Sharing the field among bonds: the XYZ model in a field on a triangle

Each site has a spin ½ with Pauli matrices X, Y, Z, and a string is a product of these. Enclose the lowest eigenvalue E₀ of
  (a) H = −2X₁X₂ − Y₁Y₂ + Z₁Z₂ − 3X₁X₃ − Y₁Y₃ + Z₁Z₃ − 2X₂X₃ − Y₂Y₃ + Z₂Z₃ − 8Z₁ − 4Z₂ − 8Z₃
  (b) H = −3X₁X₂ + Y₁Y₂ − 5X₁X₃ − 4X₂X₃ + Y₂Y₃ − 3Z₁ − 6Z₂ − 2Z₃
  (c) H = −2X₁X₂ + Y₁Y₂ − 2X₁X₃ + Y₁Y₃ − 2X₂X₃ + Y₂Y₃ − 8Z₁ − 8Z₂ − 8Z₃
  (d) H = −2X₁X₂ + Y₁Y₂ − Z₁Z₂ − 2X₁X₃ + Y₁Y₃ − Z₁Z₃ − 2X₂X₃ + Y₂Y₃ − Z₂Z₃ − 3Z₁ − 3Z₂ − 3Z₃

Bounds are rounded outwards (lower ones down, upper ones up). Percentages come from the rounded numbers as printed.

(a) Giving each term its own lowest eigenvalue, E₀ ≥ −33. On one bond, ZZ = q = ±1 is conserved, so YY = −qXX and the second Z is q times the first. That leaves two anticommuting strings, so xXX + yYY + zZZ with fields −b and −b′ has the lowest level qz − √((x − qy)² + (b + qb′)²), listed below for q = 1 and then −1. Each site's field may be divided among its bonds so as to raise the total. Split H into the left sides of
  −2X₁X₂ − Y₁Y₂ + Z₁Z₂ − (7/2)Z₁ − 2Z₂ ≥ min(1 − √(1² + (11/2)²), −1 − √(3² + (3/2)²)) = 1 − 5√5/2
  −3X₁X₃ − Y₁Y₃ + Z₁Z₃ − (9/2)Z₁ − (9/2)Z₃ ≥ min(1 − √(2² + 9²), −1 − √(4² + 0²)) = 1 − √85
  −2X₂X₃ − Y₂Y₃ + Z₂Z₃ − 2Z₂ − (7/2)Z₃ ≥ 1 − 5√5/2
So E₀ ≥ 3 − 5√5 − √85 ≥ −17.3999.

For an upper bound, take the state (unnormalized, with Z = 1 on ↑):
  7|↑↑↑⟩ + |↑↓↓⟩ + |↓↑↓⟩ + |↓↓↑⟩ on sites 1, 2 and 3, with ⟨Z₁⟩ = ⟨Z₂⟩ = ⟨Z₃⟩ = ⟨Z₁Z₂⟩ = ⟨Z₁Z₃⟩ = ⟨Z₂Z₃⟩ = 12/13, ⟨X₁X₂⟩ = ⟨X₁X₃⟩ = ⟨X₂X₃⟩ = 4/13, ⟨Y₁Y₂⟩ = ⟨Y₁Y₃⟩ = ⟨Y₂Y₃⟩ = −3/13
This gives ⟨H⟩ = −2·(4/13) + 3/13 + 12/13 − 3·(4/13) + 3/13 + 12/13 − 2·(4/13) + 3/13 + 12/13 − 8·(12/13) − 4·(12/13) − 8·(12/13) = −223/13 ≤ −17.1538.

Hence −17.3999 ≤ E₀ ≤ −17.1538, a gap of 1.4% of the trial energy's depth below the spectrum's mean (at 0). Numerically (uncertified) E₀ ≈ −17.3284, so the upper bound has 71% of the slack.

(b) Term by term, E₀ ≥ −25. Split H into the left sides of
  −3X₁X₂ + Y₁Y₂ − (1/2)Z₁ − (5/2)Z₂ ≥ min(−√(4² + 3²), −√(2² + 2²)) = −5
  −5X₁X₃ − (5/2)Z₁ − (3/2)Z₃ ≥ min(−√(5² + 4²), −√(5² + 1²)) = −√41
  −4X₂X₃ + Y₂Y₃ − (7/2)Z₂ − (1/2)Z₃ ≥ min(−√(5² + 4²), −√(3² + 3²)) = −√41
So E₀ ≥ −5 − 2√41 ≥ −17.8063.

For an upper bound, take the state:
  6|↑↑↑⟩ + 2|↑↓↓⟩ + 3|↓↑↓⟩ + 2|↓↓↑⟩ on sites 1, 2 and 3, with ⟨Z₁⟩ = ⟨Z₃⟩ = 27/53, ⟨Z₂⟩ = 37/53, ⟨X₁X₂⟩ = ⟨X₂X₃⟩ = 36/53, ⟨X₁X₃⟩ = 44/53, ⟨Y₁Y₂⟩ = ⟨Y₂Y₃⟩ = −12/53
This gives ⟨H⟩ = −3·(36/53) − 12/53 − 5·(44/53) − 4·(36/53) − 12/53 − 3·(27/53) − 6·(37/53) − 2·(27/53) = −853/53 ≤ −16.0943.

Hence −17.8063 ≤ E₀ ≤ −16.0943, a gap of 11% of the trial energy's depth below the spectrum's mean (at 0). Numerically E₀ ≈ −16.1510, so the lower bound has 97% of the slack.

(c) Term by term, E₀ ≥ −33. Split H into the left sides of
  −2X₁X₂ + Y₁Y₂ − 4Z₁ − 4Z₂ ≥ min(−√(3² + 8²), −√(1² + 0²)) = −√73
  −2X₁X₃ + Y₁Y₃ − 4Z₁ − 4Z₃ ≥ −√73
  −2X₂X₃ + Y₂Y₃ − 4Z₂ − 4Z₃ ≥ −√73
So E₀ ≥ −3√73 ≥ −25.6321.

For an upper bound, take the state:
  7|↑↑↑⟩ + |↑↓↓⟩ + |↓↑↓⟩ + |↓↓↑⟩ on sites 1, 2 and 3, with ⟨Z₁⟩ = ⟨Z₂⟩ = ⟨Z₃⟩ = 12/13, ⟨X₁X₂⟩ = ⟨X₁X₃⟩ = ⟨X₂X₃⟩ = 4/13, ⟨Y₁Y₂⟩ = ⟨Y₁Y₃⟩ = ⟨Y₂Y₃⟩ = −3/13
This gives ⟨H⟩ = −2·(4/13) − 3/13 − 2·(4/13) − 3/13 − 2·(4/13) − 3/13 − 8·(12/13) − 8·(12/13) − 8·(12/13) = −321/13 ≤ −24.6923.

Hence −25.6321 ≤ E₀ ≤ −24.6923, a gap of 3.8% of the trial energy's depth below the spectrum's mean (at 0). Numerically E₀ ≈ −24.8745, so the lower bound has 81% of the slack.

(d) Term by term, E₀ ≥ −21. Split H into the left sides of
  −2X₁X₂ + Y₁Y₂ − Z₁Z₂ − (3/2)Z₁ − (3/2)Z₂ ≥ min(−1 − √(3² + 3²), 1 − √(1² + 0²)) = −1 − 3√2
  −2X₁X₃ + Y₁Y₃ − Z₁Z₃ − (3/2)Z₁ − (3/2)Z₃ ≥ −1 − 3√2
  −2X₂X₃ + Y₂Y₃ − Z₂Z₃ − (3/2)Z₂ − (3/2)Z₃ ≥ −1 − 3√2
So E₀ ≥ −3 − 9√2 ≥ −15.7280.

For an upper bound, take the state:
  5|↑↑↑⟩ + |↑↓↓⟩ + |↓↑↓⟩ + |↓↓↑⟩ on sites 1, 2 and 3, with ⟨Z₁⟩ = ⟨Z₂⟩ = ⟨Z₃⟩ = ⟨Z₁Z₂⟩ = ⟨Z₁Z₃⟩ = ⟨Z₂Z₃⟩ = 6/7, ⟨X₁X₂⟩ = ⟨X₁X₃⟩ = ⟨X₂X₃⟩ = 3/7, ⟨Y₁Y₂⟩ = ⟨Y₁Y₃⟩ = ⟨Y₂Y₃⟩ = −2/7
This gives ⟨H⟩ = −2·(3/7) − 2/7 − 6/7 − 2·(3/7) − 2/7 − 6/7 − 2·(3/7) − 2/7 − 6/7 − 3·(6/7) − 3·(6/7) − 3·(6/7) = −96/7 ≤ −13.7142.

Hence −15.7280 ≤ E₀ ≤ −13.7142, a gap of 15% of the trial energy's depth below the spectrum's mean (at 0). Numerically E₀ ≈ −13.7178, so the lower bound has over 99% of the slack.